Whole electrons as constraints: singlet AlH₂⁻ as the Al–H1 bond stretches, (6e, 6o)

The model geometry, chosen for the singlet, is C2v, with these bond lengths in Å: each Al–H 1.71. Angle: H1–Al–H2 92°. From there Al–H1 is set to r = 1.71, 3.4, 4.3 and 5.5 Å, the pieces moving rigidly. At each point H is the Coulomb Hamiltonian of 6 electrons in the 6 active orbitals of a ¹A′ CASSCF/cc-pVDZ solution, with 5 inner orbitals (4 a′, 1 a″) kept full. This finite model is defined by its integrals in double precision, and its lower bounds say nothing about the continuum.

The active orbitals are rotated to diagonalize their Löwdin population on one side of the bond, A (Al and H2), assigned to A if that exceeds ½, and made natural within each side. At 5.5 Å, A has orbitals 1, 2, 3, 4 and 5 of these (Cs labels):
1 (a′): σ(Al–H2); H2 1s 57%, Al 3s 22%
2 (a′): on Al; Al 3s 67%, Al 3p 28%
3 (a′): Al 3p
4 (a″): Al 3pπ
5 (a′): σ*(Al–H2); Al 3p 47%, H2 1s 38%
6 (a′): H1 1s

E(r) is H's lowest singlet eigenvalue, in millihartree (mEh) from −243.063 hartree, and the stretching energy is E(5.5 Å) − E(1.71 Å). Do the density-matrix lower bounds share out fractions of an electron, and what does it buy to forbid that?

Energy bounds are rounded outwards (lower ones down, upper ones up). The gaps and percentages that follow come from the printed numbers.

⟨H⟩ is linear in the one- and two-electron density matrices (the moments), so its minimum under conditions that every state obeys is a lower bound, here certified in interval arithmetic. The minimizing moments are called the optimum. With annihilators a, occupations n = a†a and their total N, ⟨B†B⟩ ≥ 0 for any linear combination B of monomials aa (D), a†a† (Q) or a†a (G). For aaa (T1) or a†aa (T2), the three-electron terms cancel in ⟨B†B + BB†⟩ ≥ 0. The moments are spin-invariant, and obey the sum rules ⟨X(N − 6)⟩ = ⟨XS_z⟩ = 0 for X = 1 or a†a.

A count K, meaning a sum of occupations with integer coefficients, has integer eigenvalues, so ⟨(K − j)(K − j − 1)⟩ ≥ 0 for every whole j. This cut is linear in the moments. It says that if ⟨K⟩ has the fractional part f, then K's variance is at least f(1 − f), where G only asks for 0.

Full CI gives a numerically exact trial state Ψ, and a stretching energy of 99.217 mEh. Each lower bound below is followed by its gap to the trial energy, as a share of that. N_A counts the active electrons on A, and is listed by its mean and variance (rounded and uncertified).
r | E ≤ | N_A in Ψ | E ≥ by DQG | its N_A | E ≥ by DQG+T1+T2 | its N_A
1.71 Å | −0.384 | 4.964, 0.394 | −2.50 (2.1%) | 4.963, 0.391 | −0.392 (0.0081%) | 4.964, 0.394
3.4 Å | 60.792 | 4.635, 0.258 | 58.50 (2.3%) | 4.636, 0.257 | 60.781 (0.011%) | 4.635, 0.258
4.3 Å | 82.544 | 4.628, 0.238 | 79.80 (2.8%) | 4.629, 0.238 | 82.531 (0.013%) | 4.628, 0.238
5.5 Å | 98.833 | 4.864, 0.118 | 94.72 (4.1%) | 4.862, 0.119 | 98.807 (0.026%) | 4.864, 0.118
At 5.5 Å neither optimum clearly breaks the cut for N_A, but other counts can still be too sharp.

At 5.5 Å, Ψ has the leading weights |221001⟩ 0.819, |220002⟩ 0.128, |201201⟩ 0.032, |021021⟩ 0.0076 (digits are occupations), and the mean occupations 1.98, 1.92, 0.87, 0.08, 0.03, 1.14. The DQG optimum has 1.97, 1.90, 0.87, 0.09, 0.03, 1.14. A search over coefficients 0 and ±1 now adds, at first one at a time, cuts that are violated by over 0.001 (n with no arrow counts both spins). Each line describes the optimum under the cuts above it, only the first few are shown, and a sum marked ≈ was taken before rounding. From DQG, each line's cut is the best of up to six tried.

From DQG, where E ≥ 94.72:
K = n₃↑ + n₅↑ + n₆ − n₅↓ has the mean 1.5713 and the variance 0.2403, below 0.5713×0.4287 = 0.2449 (in Ψ, 1.5688 and 0.2474). Imposing ⟨(K − 1)(K − 2)⟩ ≥ 0 gives E ≥ 94.84, with 2.9% of the gap closed.
K = n₁↑ + n₂↑ + n₅↓ + n₆↑ − n₁↓ − n₂↓ − n₅↑ has the mean 0.5686 and the variance 0.2417, below 0.5686×0.4314 = 0.2453 (in Ψ, 0.5679 and 0.2472). Imposing ⟨K(K − 1)⟩ ≥ 0 gives E ≥ 94.88, with 3.9% of the gap closed so far.
K = n₁↑ + n₄↓ + n₅↓ + n₆↓ − n₁↓ − n₄↑ − n₅↑ has the mean 0.5689 and the variance 0.2408, below 0.5689×0.4311 = 0.2453 (in Ψ, 0.5679 and 0.2505). Imposing ⟨K(K − 1)⟩ ≥ 0 gives E ≥ 94.90, with 4.4% of the gap closed so far.

At 3.4 Å, the orbitals are 1 [σ(Al–H2), a′], 2 [on Al, a′], 3 [Al 3p, a′], 4 [Al 3pπ, a″], 5 [σ*(Al–H2), a′] and 6 [H1 1s, a′], with the first 5 on A. Ψ has the leading weights |221001⟩ 0.576, |220002⟩ 0.357, |201201⟩ 0.024, |200202⟩ 0.016, and the mean occupations 1.98, 1.91, 0.64, 0.09, 0.02, 1.36. The DQG optimum has 1.98, 1.91, 0.64, 0.09, 0.03, 1.36.

From DQG, where E ≥ 58.50:
K = n₁↑ + n₂↑ + n₅↓ has the mean 1.9535 and the variance 0.0424, below 0.9535×0.0465 = 0.0443 (in Ψ, 1.9571 and 0.0413). Imposing ⟨(K − 1)(K − 2)⟩ ≥ 0 gives E ≥ 58.52, with 0.9% of the gap closed.

The lower bounds after up to 7 such cuts each, with the share of each gap that the cut for N_A alone closes, and that all of them close (– if the search found none violated by over 0.001 at the start, or there was no gap):
r | DQG and cuts | N_A alone | all cuts | DQG+T1+T2 and cuts | N_A alone | all cuts
1.71 Å | −2.49 (2.1%) | – | 0.5% | −0.392 (0.0081%) | – | –
3.4 Å | 58.52 (2.3%) | – | 0.9% | 60.781 (0.011%) | – | –
4.3 Å | 79.86 (2.7%) | – | 2.2% | 82.531 (0.013%) | – | –
5.5 Å | 94.92 (3.9%) | – | 4.9% | 98.807 (0.026%) | – | –

At 5.5 Å, DQG with cuts (4.2 s, the whole search included) is still looser than DQG+T1+T2 without (1.0 s). In this orbital space the stretching energy is at least 94.72 − (−0.384) = 95.104 mEh by DQG, and at least 98.807 − (−0.384) = 99.191 by DQG+T1+T2.